Choosing N-representability conditions beyond P, Q and G: 8 electrons in 7 orbitals of the singlet [CH]NCl with its C–N bond stretched to 3.05 Å

The singlet CH₂ClN (SMILES [CH]NCl), with its C–N bond stretched from 1.20 to 3.05 Å. It lies in the xy plane. Bond lengths in Å: C–H4 1.07. We keep 8 electrons in 7 atom-centred combinations of RHF/cc-pVDZ orbitals, and freeze the other 24. They are 1 = sp(C→H4), 2 = s(H4), 3 = sp(C), 4 = sp(N), 5 = pz(C), 6 = pz(N), 7 = p(C).

H = Σ h_pq E_pq + ½ Σ (pq|rs)(E_pq E_rs − δ_qr E_ps), where E_pq = a_p†a_q + b_p†b_q, and a and b annihilate up and down electrons. Our bounds are for this finite model, defined by these rounded integrals, with h_pq = h_qp, (pq|rs) = (qp|rs) = (rs|pq) and all others zero. Repulsion integrals under 3 were replaced by their mean field. All energies are in millihartree.
h11 = −3159, h22 = −2377, h33 = −3094, h44 = −3144, h55 = −2848, h66 = −2640, h77 = −2933, h12 = −427, h13 = −130, h14 = 2, h17 = 22, h23 = −121, h24 = −11, h27 = 5, h34 = −4, h37 = 86, h47 = 6, h56 = 43
(11|11) = 829, (11|22) = 514, (11|33) = 544, (11|44) = 184, (11|55) = 588, (11|66) = 163, (11|77) = 610, (22|22) = 811, (22|33) = 326, (22|44) = 151, (22|55) = 370, (22|66) = 136, (22|77) = 379, (33|33) = 663, (33|44) = 206, (33|55) = 544, (33|66) = 181, (33|77) = 565, (44|44) = 766, (44|55) = 192, (44|66) = 624, (44|77) = 203, (55|55) = 563, (55|66) = 172, (55|77) = 525, (66|66) = 654, (66|77) = 177, (77|77) = 607
(12|12) = 18, (13|13) = 35, (15|15) = 60, (17|17) = 63, (23|23) = 14, (25|25) = 5, (27|27) = 4, (35|35) = 91, (37|37) = 95, (46|46) = 99, (57|57) = 30
(11|12) = 19, (11|13) = 43, (11|14) = 5, (11|23) = −3, (11|34) = −4, (11|47) = 12, (11|56) = −12, (22|12) = 39, (22|13) = 32, (22|23) = −59, (22|24) = −4, (22|27) = 4, (22|37) = 3, (22|47) = 5, (33|12) = −24, (33|13) = −40, (33|14) = 3, (33|17) = 6, (33|23) = 41, (33|34) = −6, (33|47) = 8, (33|56) = −11, (44|12) = −3, (44|13) = −8, (44|17) = −7, (44|23) = 8, (44|27) = −5, (44|37) = −27, (44|56) = −9, (55|12) = −5, (55|13) = 18, (55|14) = 3, (55|23) = 13, (55|34) = −4, (55|37) = −3, (55|47) = 8, (55|56) = −11, (66|13) = −7, (66|17) = −6, (66|23) = 7, (66|27) = −4, (66|37) = −20, (66|56) = −9, (77|12) = −6, (77|13) = 18, (77|14) = 3, (77|23) = 14, (77|34) = −4, (77|37) = −8, (77|47) = 10, (77|56) = −10
(12|13) = 9, (12|23) = −7, (13|23) = −15, (13|37) = 4, (14|17) = 3, (15|25) = 3, (15|35) = 41, (17|37) = 42, (25|35) = 5, (27|37) = 5, (35|36) = −3, (35|46) = 4, (35|57) = −3

How cheaply can we bound the energy E of the lowest singlet to within 0.4? The variational 2-RDM (two-electron reduced density matrix) lower bound, or bootstrap, is a semidefinite program. Its unknowns are the one- and two-body moments (expectation values), and it minimizes ⟨H⟩ under conditions that the true state meets. The moments that it finds, the minimizer, need not be those of any state. They can be taken real, and averaged over spin rotations and the changes of orbitals' signs that leave H unchanged. We start with the sum rules ⟨N⟩ = 8, ⟨E_pq N⟩ = 8⟨E_pq⟩ and ⟨S²⟩ = 0, and with ⟨O†O⟩ ≥ 0 for every O that removes two electrons (the P condition), adds two (Q) or moves one (G). At each step we try further conditions, going on to larger ones, up to a limit, if none gains much. We shortlist them by their results, and from that list keep the cheapest that meets the target, or else the cheapest that gains at least half as much as the best.

For orbital 1, say, α1 = a1†a1, β1 = b1†b1, α1′ = 1 − α1, n1 = E11, q1 = n1 − 1, S1 is its spin, and z1 and s1 project on zero and single occupation. A configuration lists the number of electrons in each orbital. The upper bound comes from a trial state, here the lowest singlet eigenvector, at −14849.455. Its main configurations, with their weights rounded down, are 1122110 54.8%, 2022110 23.2%, 0222110 15.6%, 1102112 1.5%, 1122020 1.0%, 2022020 0.69%. Numbers are computed in floating point unless they are called proved. Proved bounds are rounded outwards. Unproved energies and gains can be off by 1 in their last digit, as we round them so that they add up. Working uses the printed numbers, an expectation value given without working uses the unrounded moments, and a 0 may be a small number rounded.

Step 1. P, Q and G give −14860.366, which leaves a gap of 10.911. We show a few of the moments, rounded, in units of 10⁻⁴. We mostly pick ones that differ a lot from the trial state's, or that a test below depends on.
moment | meaning | trial state | minimizer
s5 | pz(C) singly occupied | 9776 | 9451
z3 | sp(C) empty | 271 | 369
S1·S2 | spin correlation of sp(C→H4) and s(H4) | −4350 | −4517
S2·S6 | spin correlation of s(H4) and pz(N) | 228 | 442
S3·S5 | spin correlation of sp(C) and pz(C) | −15 | 72
E13 | an electron from sp(C) to sp(C→H4) | 182 | 149
E53² | a pair from sp(C) to pz(C) | −66 | −271
Against the trial state, the minimizer changes the terms of H that move no electrons by −4.79. Among the others, it saves most on moving an electron from sp(C) to sp(C→H4) (−4.04), then a pair from sp(C) to pz(C) (−1.86), then two electrons from sp(C→H4) and sp(C) to p(C) (−1.66).

Erdahl's T1 condition is ⟨O†O + OO†⟩ ≥ 0 for any sum O of products of three annihilators. The three-body terms cancel. T2 is like T1, but for products of a creator followed by two annihilators. The negative eigenvalues of the whole T1 matrix, over spin orbitals, add up to −2881 in those units, with most weight on products of the orbitals 357 (15%), 126 (9%), 125 (8%) and 127 (7%). Those of T2 add up to −12287, led by 3†35 (4%), 3†36 (4%), 3†12 (4%) and 6†37 (3%).

To find the numbered tests, we scan thousands of simple inequalities at the minimizer, and pick a few that it breaks, favouring short ones with a large estimated gain.

(1) The spin of pz(C) can couple to sp(C) only while that holds one electron, and S3·S5 is −¾ in a singlet and ¼ in a triplet. So S3·S5 ≤ ¼ s3.
⟨¼ s3 − S3·S5⟩ = ¼(70) − 72 = −54.5, which is impossible. The trial state gives 32.

(2) This tests the amplitude for moving an electron from sp(C) to s(H4) with the T1 operators u = a1a2b6, v = a1b3a6 and w = b1a2a6, writing (u,v) for ⟨u†v + vu†⟩.
(u,u) = ⟨α1α2β6 + α1′α2′β6′⟩ = ⟨1 − α1 − α2 − β6 + α1α2 + α1β6 + α2β6⟩ = 10000 − 5423 − 4574 − 5126 + 4 + 2954 + 2177 = 12
(v,v) = ⟨α1β3α6 + α1′β3′α6′⟩ = ⟨β3′ − α1β3′ + α1α6 − β3′α6⟩ = 404 − 210 + 2644 − 194 = 2644
(w,w) = ⟨β1α2α6 + β1′α2′α6′⟩ = ⟨1 − β1 − α2 − α6 + β1α2 + β1α6 + α2α6⟩ = 10000 − 5423 − 4574 − 5126 + 3015 + 2954 + 2472 = 3318
(u,v) = ⟨−a2†b6†b3a6⟩ = 239
(u,w) = ⟨−a1†b6†b1a6⟩ = −310
(v,w) = ⟨−a2†b1†b3a1⟩ = 33
For O = 11u − v + w, (O,O) = 121(12) + 2644 + 3318 − 22(239) + 22(−310) − 2(33) = −4730, which is impossible. The trial state gives 3594.

T2′ extends T2 by letting each of its two squares add its own single annihilators, on any of the same orbitals, to O. Braces limit O to some orbitals. Three sets in braces give the orbitals for each of O's three factors. Doublet or quartet limits O to that spin. We can ask that a few orbitals have a positive reduced density matrix, with only the electron numbers and spins that the other orbitals can complete. Its higher moments are new unknowns, shared with any other condition on those orbitals.
A condition's cost is its number of Lagrange multipliers: one for an equation or inequality, and r(r + 1)/2 for each spin block with r rows, which makes 3724 for P, Q and G. Its least eigenvalue is that of its matrix at the current minimizer, in the moments' units, with a row for each distinct product of operators. Its gain is the rise in the bound when we add it and solve again. A density matrix has a row for each allowed state. Higher moments are chosen to make the least eigenvalue as large as possible, even where kept conditions share them.
To search for good orbitals for a type of condition, we estimate the gains of many choices, solve with up to three of the most promising, and list the best. Other candidates may just take the orbitals of a numbered test. In all we solve with 16 conditions, and list 8.
condition | cost | least eigenvalue | gain
(2) with any coefficients | 6 | −38 | 1.046
T1 on {1}{6}{2,3} | 13 | −73 | 1.426
density matrix of {3,5} | 15 | −27 | 0.081
T1 on {1,2,7} | 37 | −55 | 0.850
quartet T1 on {1,2,3,5,6} | 55 | −21 | 0.378
T2′ on {6}†{1}{2,3} | 81 | −71 | 1.288
T2 on {1,2}†{6}{1,2,3} | 99 | −70 | 2.264
T1 on {2,7}{5,6}{1,2,3,7} | 355 | −151 | 2.896
We keep T2 on {1,2}†{6}{1,2,3}, and the gap falls to 8.647.

Step 2.
moment | meaning | trial state | minimizer
s2 | s(H4) singly occupied | 5841 | 5975
z3 | sp(C) empty | 271 | 364
S3·S6 | spin correlation of sp(C) and pz(N) | 8 | −89
S5·S7 | spin correlation of pz(C) and p(C) | 12 | −76
E13 | an electron from sp(C) to sp(C→H4) | 182 | 187

The negative eigenvalues of T1 add up to −2958, led by 357 (16%), 126 (8%), 367 (7%) and 125 (6%). Those of T2 add up to −12586, led by 3†35 (4%), 6†37 (4%), 3†36 (4%) and 5†37 (3%).

(3) This tests the amplitude for moving two electrons from sp(C→H4) and s(H4) to p(C) with the T1 operators u = a1a2b2 and v = a2a7b7.
(u,u) = ⟨α1α2β2 + α1′α2′β2′⟩ = ⟨1 − α1 − α2 − β2 + α1α2 + α1β2 + α2β2⟩ = 10000 − 5429 − 4574 − 4574 + 18 + 2976 + 1586 = 3
(v,v) = ⟨α2α7β7 + α2′α7′β7′⟩ = ⟨1 − α2 − α7 − β7 + α2α7 + α2β7 + α7β7⟩ = 10000 − 4574 − 457 − 457 + 195 + 202 + 349 = 5258
(u,v) = ⟨−a7†b7†b2a1⟩ = 295
For O = 20u − v, (O,O) = 400(3) + 5258 − 40(295) = −5342, which is impossible. The trial state gives 5608.

(4) X = α1 + β1 + α2 + β2 + β7 − 2 takes integer values, so X(X − 1) ≥ 0.
⟨½X(X − 1)⟩ = ⟨3 − 2 α1 − 2 β1 − 2 α2 − 2 β2 − 2 β7 + α1β1 + α1α2 + β1α2 + α1β2 + β1β2 + α1β7 + β1β7 + α2β2 + α2β7 + β2β7⟩ = 30000 − 2(5429) − 2(5429) − 2(4574) − 2(4574) − 2(457) + 2450 + 18 + 2976 + 2976 + 18 + 223 + 251 + 1586 + 202 + 195 = −31, which is impossible. The trial state gives 13.9. Mixing in 31/44.9 ≈ 69% of the trial state would repair it, so alone it can close at most that much of the gap.

(5) This tests the amplitude for moving an electron from sp(C) to p(C) with the T2 operators u = b3†a3a6, v = b1†a3a6 and w = b3†a6a7.
(u,u) = ⟨α3β3′α6 + α3′β3α6′⟩ = ⟨α3′ − α3′β3′ − α3′α6 + β3′α6⟩ = −14, which is already impossible
(v,v) = ⟨β1′α3α6 + β1α3′α6′⟩ = ⟨α6 + β1α3′ − β1α6 − α3′α6⟩ = 2170
(w,w) = ⟨β3′α6α7 + β3α6′α7′⟩ = ⟨1 − β3′ − α6 − α7 + β3′α6 + β3′α7 + α6α7⟩ = 4789
(u,v) = ⟨b1†b3α3′ − b1†b3α6⟩ = −182
(u,w) = ⟨a7†a3 − a7†a3β3′ − a7†a3α6⟩ = −376
(v,w) = ⟨a7†b1†b3a3⟩ = 30
For O = 12u + v + w, (O,O) = 144(−14) + 2170 + 4789 + 24(−182) + 24(−376) + 2(30) = −8389, which is impossible. The trial state gives 3654. So alone it can close at most 8389/12043 ≈ 70% of the gap.

We solve with 21 conditions, and list 11.
condition | cost | least eigenvalue | gain
(5) alone | 1 | – | 0.262
(4) alone | 1 | – | 0.055
T1 on {2}{1,7}{2,7} | 16 | −37 | 0.344
T2 on {1,3}†{6}{3,7} | 46 | −58 | 0.267
T2 on {3}†{5,6}{1,3,7} | 99 | −140 | 0.514
density matrix of {1,2,3} | 105 | −5.4 | 2.800
density matrix of {1,2,7} | 105 | −3.6 | 0.856
quartet T1 on {1,2,3,5,6,7} | 210 | −48 | 0.387
T1 on {1,3,5,7} | 220 | −155 | 0.890
quartet T2 on {1,2,3,6} | 300 | −65 | 2.262
T1 on {2,7}{5,6}{1,2,3,7} | 355 | −149 | 1.329
We keep the density matrix of {1,2,3}, and the gap falls to 5.847.

Step 3.
moment | meaning | trial state | minimizer
s5 | pz(C) singly occupied | 9776 | 9536
z3 | sp(C) empty | 271 | 336
S3·S5 | spin correlation of sp(C) and pz(C) | −15 | 60
E13 | an electron from sp(C) to sp(C→H4) | 182 | 203
E71E73 | electrons from sp(C→H4) to p(C) and from sp(C) to p(C) | −193 | −380

The negative eigenvalues of T1 add up to −2394, led by 357 (19%), 367 (9%), 125 (8%) and 126 (7%). Those of T2 add up to −8900, led by 3†35 (5%), 6†37 (4%), 3†36 (4%) and 5†56 (4%).

(6) W = S3·S7 − S3·S5 vanishes unless sp(C) has an unpaired electron. If only orbital 7 has one too, W ≥ −¾, and if only 5 has, W ≥ −¼. If both have, W is 0 in the quartet and ±½√3 in the doublets. So, rounding down, W ≥ −⅞ s3.
⟨⅞ s3 + S3·S7 − S3·S5⟩ = ⅞(75) + (−39) − 60 ≈ −33, which is impossible. The trial state gives 43. So alone it can close at most 33/76 ≈ 43% of the gap.

We solve with 22 conditions, and list 10.
condition | cost | least eigenvalue | gain
(6) alone | 1 | – | 0.028
quartet T2 on {3,6,7} | 45 | −46 | 0.194
density matrix of {3,5,7} | 105 | −10 | 0.303
density matrix of {1,3,5} | 105 | −13 | 0.534
quartet T1 on {1,2,3,5,6,7} | 210 | −51 | 0.235
T1 on {1,3,5,7} | 220 | −153 | 0.733
T2′ on {1,3,7}†{5}{1,3} | 231 | −181 | 0.887
T1 on {5,6}{3,5,7}{1,2,3,7} | 771 | −167 | 1.283
quartet T2 on {1,2,3,7}†{1,3,5,6}{2,3,5,6} | 820 | −70 | 1.545
T1 on {1,2,3,5,7} | 875 | −157 | 1.596
We keep T2′ on {1,3,7}†{5}{1,3}, and the gap falls to 4.960.

Step 4.
moment | meaning | trial state | minimizer
s5 | pz(C) singly occupied | 9776 | 9544
q5q6 | excess electrons in pz(C) times excess electrons in pz(N) | −210 | −275
S6·S7 | spin correlation of pz(N) and p(C) | −14 | −165
E13 | an electron from sp(C) to sp(C→H4) | 182 | 195
E53E63 | electrons from sp(C) to pz(C) and from sp(C) to pz(N) | 323 | 859
Against the trial state, the minimizer changes the terms of H that move no electrons by +0.83. Among the others, it saves most on moving an electron from sp(C) to sp(C→H4) (−3.74), then two electrons from sp(C→H4) and sp(C) to p(C) (−1.84), then an electron from pz(C) to pz(N) (−1.29).

The negative eigenvalues of T1 add up to −2251, led by 357 (16%), 367 (12%), 125 (8%) and 126 (7%). Those of T2 add up to −7938, led by 6†37 (7%), 7†67 (4%), 5†37 (4%) and 3†35 (4%).

(7) This tests the amplitude for moving two electrons from sp(C) to pz(C) and pz(N) with the T1 operators u = a5a6b6 and v = a3b3a6.
(u,u) = ⟨α5α6β6 + α5′α6′β6′⟩ = ⟨1 − α5 − α6 − β6 + α5α6 + α5β6 + α6β6⟩ = 10000 − 4881 − 5124 − 5124 + 55 + 4812 + 261 = −1, which is already impossible
(v,v) = ⟨α3β3α6 + α3′β3′α6′⟩ = ⟨α6 + α3′β3′ − α3′α6 − β3′α6⟩ = 5124 + 294 − 177 − 201 = 5040
(u,v) = ⟨−a5†b6†b3a3⟩ = −429
For O = 14u + v, (O,O) = 196(−1) + 5040 + 28(−429) = −7168, which is impossible. The trial state gives 1867.

We solve with 13 conditions, and list 7.
condition | cost | least eigenvalue | gain
(7) with any coefficients | 3 | −37 | 0.114
T1 on {3,5,6} | 37 | −39 | 0.130
quartet T1 | 630 | −63 | 0.237
T1 on {1,2,3,5,7} | 875 | −97 | 0.732
density matrix of {1,2,3,5} | 902 | −1.8 | 2.580
T1 on {1,5,6}{3,5,6}{2,5,6,7} | 1039 | −99 | 0.499
T2′ on {3,5,6}†{2,7}{3,5,7} | 1066 | −74 | 0.194
We keep the density matrix of {1,2,3,5}, and the gap falls to 2.380.

Step 5.
moment | meaning | trial state | minimizer
s5 | pz(C) singly occupied | 9776 | 9550
z3 | sp(C) empty | 271 | 301
S6·S7 | spin correlation of pz(N) and p(C) | −14 | −181
E53² | a pair from sp(C) to pz(C) | −66 | −199
E65q2 | an electron from pz(C) to pz(N), times excess electrons in s(H4) | −425 | −651

The negative eigenvalues of T1 add up to −1771, led by 357 (17%), 126 (12%), 367 (12%) and 125 (10%). Those of T2 add up to −5110, led by 6†37 (8%), 5†12 (4%), 6†12 (4%) and 3†36 (3%).

(8) W = S3·S7 − 3 S3·S6 vanishes unless sp(C) has an unpaired electron. If only orbital 7 has one too, W ≥ −¾, and if only 6 has, W ≥ −¾. If both have, W is −½ in the quartet and ½ ± ½√13 in the doublets. So, rounding down, W ≥ −(11/8) s3.
⟨(11/8) s3 + S3·S7 − 3 S3·S6⟩ = (11/8)(54) + (−34) − 3(35) ≈ −65, which is impossible. The trial state gives 39.

(9) This tests the amplitude for moving an electron from pz(C) to pz(N) with the T2 operators u = b5†a1a2 and v = b6†a1a2.
(u,u) = ⟨α1α2β5′ + α1′α2′β5⟩ = ⟨β5 + α1α2 − α1β5 − α2β5⟩ = 4805 + 24 − 2518 − 2297 = 14
(v,v) = ⟨α1α2β6′ + α1′α2′β6⟩ = ⟨β6 + α1α2 − α1β6 − α2β6⟩ = 5113 + 24 − 2883 − 2236 = 18
(u,v) = ⟨b6†b5 − b6†b5α1 − b6†b5α2⟩ = 1292 − 738 − 489 = 65
For O = u − v, (O,O) = 14 + 18 − 2(65) = −98, which is impossible. The trial state gives 25.1. So alone it can close at most 98/123.1 ≈ 80% of the gap.

We solve with 15 conditions, and list 9.
condition | cost | least eigenvalue | gain
(9) alone | 1 | – | 0.044
density matrix of {3,6,7} | 105 | −2.8 | 0.057
T2 on {5,6}†{1,2}{1,2,7} | 157 | −59 | 0.070
quartet T2 on {1,2,3,7} | 300 | −18 | 0.139
T2′ on {5,6}†{1}{2,4,7} | 321 | −57 | 0.056
T1 on {1,2,3,5,7} | 875 | −26 | 0.296
T1 on {1,3,5,6,7} | 875 | −89 | 0.347
density matrix of {1,2,3,7} | 902 | −0.92 | 0.837
density matrix of {1,2,5,6} | 902 | −1.8 | 0.255
We keep the density matrix of {1,2,3,7}, and the gap falls to 1.543.

Step 6.
moment | meaning | trial state | minimizer
q5n7 | excess electrons in pz(C) times electrons in p(C) | −18 | −158
q5q6 | excess electrons in pz(C) times excess electrons in pz(N) | −210 | −243
S6·S7 | spin correlation of pz(N) and p(C) | −14 | −70
E65 | an electron from pz(C) to pz(N) | 2459 | 2579
E53E63 | electrons from sp(C) to pz(C) and from sp(C) to pz(N) | 323 | 630

The negative eigenvalues of T1 add up to −1180, led by 357 (12%), 126 (11%), 367 (10%) and 125 (9%). Those of T2 add up to −3776, led by 6†37 (5%), 5†12 (4%), 5†37 (3%) and 6†12 (3%).

(10) This tests the amplitude for moving two electrons from sp(C) to pz(C) and pz(N) with the T1 operators u = a5a6b6, v = a3b6a7 and w = a3b3a6.
(u,u) = ⟨α5α6β6 + α5′α6′β6′⟩ = ⟨1 − α5 − α6 − β6 + α5α6 + α5β6 + α6β6⟩ = 10000 − 4871 − 5110 − 5110 + 16 + 4844 + 233 = 2
(v,v) = ⟨α3β6α7 + α3′β6′α7′⟩ = ⟨α3′ − α3′β6 − α3′α7 + β6α7⟩ = 324 − 189 − 305 + 242 = 72
(w,w) = ⟨α3β3α6 + α3′β3′α6′⟩ = ⟨α6 + α3′β3′ − α3′α6 − β3′α6⟩ = 5110 + 287 − 185 − 189 = 5023
(u,v) = ⟨−a3†a7†a6a5⟩ = 21
(u,w) = ⟨−a5†b6†b3a3⟩ = −315
(v,w) = ⟨a7†b6†b3a6⟩ = −125
For O = 16u − 2v + w, (O,O) = 256(2) + 4(72) + 5023 − 64(21) + 32(−315) − 4(−125) = −5101, which is impossible. The trial state gives 1888.

We solve with 28 conditions, and list 12. From a long list like this one we also drop some at random, but never the best of all.
condition | cost | least eigenvalue | gain
T1 on {3,5}{3,6}{6,7} | 88 | −26 | 0.115
density matrix of {3,5,6} | 105 | −2.0 | 0.158
quartet T1 on {1,3,4,5,6,7} | 210 | −32 | 0.042
T2′ on {5,6}†{2}{1,4,7} | 321 | −40 | 0.042
T1 on {1,3,5,6,7} | 875 | −53 | 0.172
T2 on {2,3,5,6,7}†{6,7}{3,5,6} | 1865 | −53 | 0.141
T1 on {1,2,5,6,7}{1,2,5,6,7}{2,3,5,6,7} | 2355 | −47 | 0.157
T2′ on {3,5,6,7}†{3,5,6}{5,6,7} | 2380 | −70 | 0.183
T1 on {1,2,3,4,5,6} | 2695 | −50 | 0.316
T2′ on {1,3,5,6,7}†{3,5,6}{5,6,7} | 3705 | −73 | 0.241
T2 on {1,3,5,6,7}†{5,6,7}{2,3,5,6} | 6085 | −61 | 0.242
all of T1 | 6958 | −62 | 0.678
We keep all of T1, and the gap falls to 0.865.

Step 7.
moment | meaning | trial state | minimizer
q5n7 | excess electrons in pz(C) times electrons in p(C) | −18 | −138
S6·S7 | spin correlation of pz(N) and p(C) | −14 | −66
E65 | an electron from pz(C) to pz(N) | 2459 | 2547
E65n6 | an electron from pz(C) to pz(N), times electrons in pz(N) | 1949 | 2045
E65n7 | an electron from pz(C) to pz(N), times electrons in p(C) | 172 | 572
Against the trial state, the minimizer changes the terms of H that move no electrons by +1.05. Among the others, it saves most on moving an electron from pz(C) to pz(N) (−0.55), then an electron from sp(C) to sp(C→H4) (−0.51), then a pair from sp(C) to p(C) (−0.36).

The whole T1 matrix has hardly any negative part. The negative eigenvalues of T2 add up to −588, led by 5†66 (15%), 6†56 (8%), 6†55 (7%) and 5†56 (7%).

(11) This tests the amplitude for moving an electron from pz(C) to pz(N) with the T2 operators u = b5†a6b6, v = β7a6, w = β5a6 and x = α5a6.
(u,u) = ⟨β5′α6β6 + β5α6′β6′⟩ = ⟨β5 − β5α6 − β5β6 + α6β6⟩ = 4873 − 4851 − 20 + 229 = 231
(v,v) = ⟨α6β7 + α6′β7⟩ = ⟨β7⟩ = 375
(w,w) = ⟨β5α6 + β5α6′⟩ = ⟨β5⟩ = 4873
(x,x) = ⟨α5α6 + α5α6′⟩ = ⟨α5⟩ = 4873
(u,v) = ⟨−b6†b5β7⟩ = −144
(u,w) = ⟨−b6†b5α6⟩ = −1023
(u,x) = ⟨−b6†b5α5⟩ = −252
(v,w) = ⟨β5β7⟩ = 158
(v,x) = ⟨α5β7⟩ = 149
(w,x) = ⟨α5β5⟩ = 26
For O = 20u + 5v + 4w + x, (O,O) = 400(231) + 25(375) + 16(4873) + 4873 + 200(−144) + 160(−1023) + 40(−252) + 40(158) + 10(149) + 8(26) = −9926, which is impossible. The trial state gives 11797.

We solve with 14 conditions, and list 10.
condition | cost | least eigenvalue | gain
(11) with any coefficients | 10 | −23 | 0.053
density matrices of {1,5,6}, {2,5,6}, {3,5,6} and {5,6,7} | 420 | −3.3 | 0.118
T2 on {1,5,6,7}†{6}{1,4,5,6,7} | 802 | −41 | 0.153
density matrix of {2,5,6,7} | 902 | −1.0 | 0.170
quartet T2 on {1,2,3,4,5} | 1275 | −0.69 | 0.005
T1 on {1,2,3,4,5,6} | 2695 | 0.17 | 0.000
quartet T2 on {1,2,3,4,5,7}†{1,3,4,5,6,7}{2,3,4,5,6,7} | 8001 | −5.9 | 0.153
quartet T2 | 10878 | −6.2 | 0.169
T2 on {1,2,3,4,5,7}†{1,3,6}{2,4,5,6} | 11802 | −43 | 0.349
T2′ on {2,5,6,7}†{1,2,3,4,6}{2,3,5,6,7} | 18857 | −60 | 0.432
The last addition has cut the gain of T1 on {1,2,3,4,5,6} from 0.316 to 0.000. We keep T2 on {1,2,3,4,5,7}†{1,3,6}{2,4,5,6}, and the gap falls to 0.516.

Step 8.
moment | meaning | trial state | minimizer
s5 | pz(C) singly occupied | 9776 | 9724
q5n7 | excess electrons in pz(C) times electrons in p(C) | −18 | −98
S6·S7 | spin correlation of pz(N) and p(C) | −14 | −43
E13 | an electron from sp(C) to sp(C→H4) | 182 | 186
E65 | an electron from pz(C) to pz(N) | 2459 | 2528

The whole T1 matrix has hardly any negative part. The negative eigenvalues of T2 add up to −227, led by 7†37 (6%), 6†37 (6%), 3†35 (5%) and 5†35 (5%).

condition | cost | least eigenvalue | gain
quartet T1 | 630 | 2.1 | 0.000
T2′ on {2,5,6,7}†{1,2,3,4,6}{2,3,5,6,7} | 18857 | −4.1 | 0.102
We keep T2′ on {2,5,6,7}†{1,2,3,4,6}{2,3,5,6,7}, and the gap falls to 0.414.

We stop here, at our limit of eight steps.

These eight additions cost 39856, and fall short of the target. Leaving out each addition in turn would lose 0.000, 0.000, 0.000, 0.447, 0.203, 0.113, 0.019 and 0.102. For comparison, P, Q and G would leave 3.569 with all of T1 at a cost of 6958, or 0.146 with all of T2′ at a cost of 74781.

For the conditions that we kept, the Lagrange multipliers write H as a constant plus terms with nonnegative expectation values (a sum-of-squares certificate, too long to print). Rounding them and the trial state, checking in exact arithmetic and rounding the result outwards proves −14849.870 ≤ E ≤ −14849.454.
Evaluating the certificate in the trial state shows where the remaining gap is, rounded so as to add up: 0.084 in Q, 0.050 in G, 0.027 in the density matrix of {1,2,3,5}, 0.043 in the density matrix of {1,2,3,7}, 0.103 in all of T1, 0.034 in T2 on {1,2,3,4,5,7}†{1,3,6}{2,4,5,6} and 0.073 in T2′ on {2,5,6,7}†{1,2,3,4,6}{2,3,5,6,7}. The other conditions have under 0.001 each.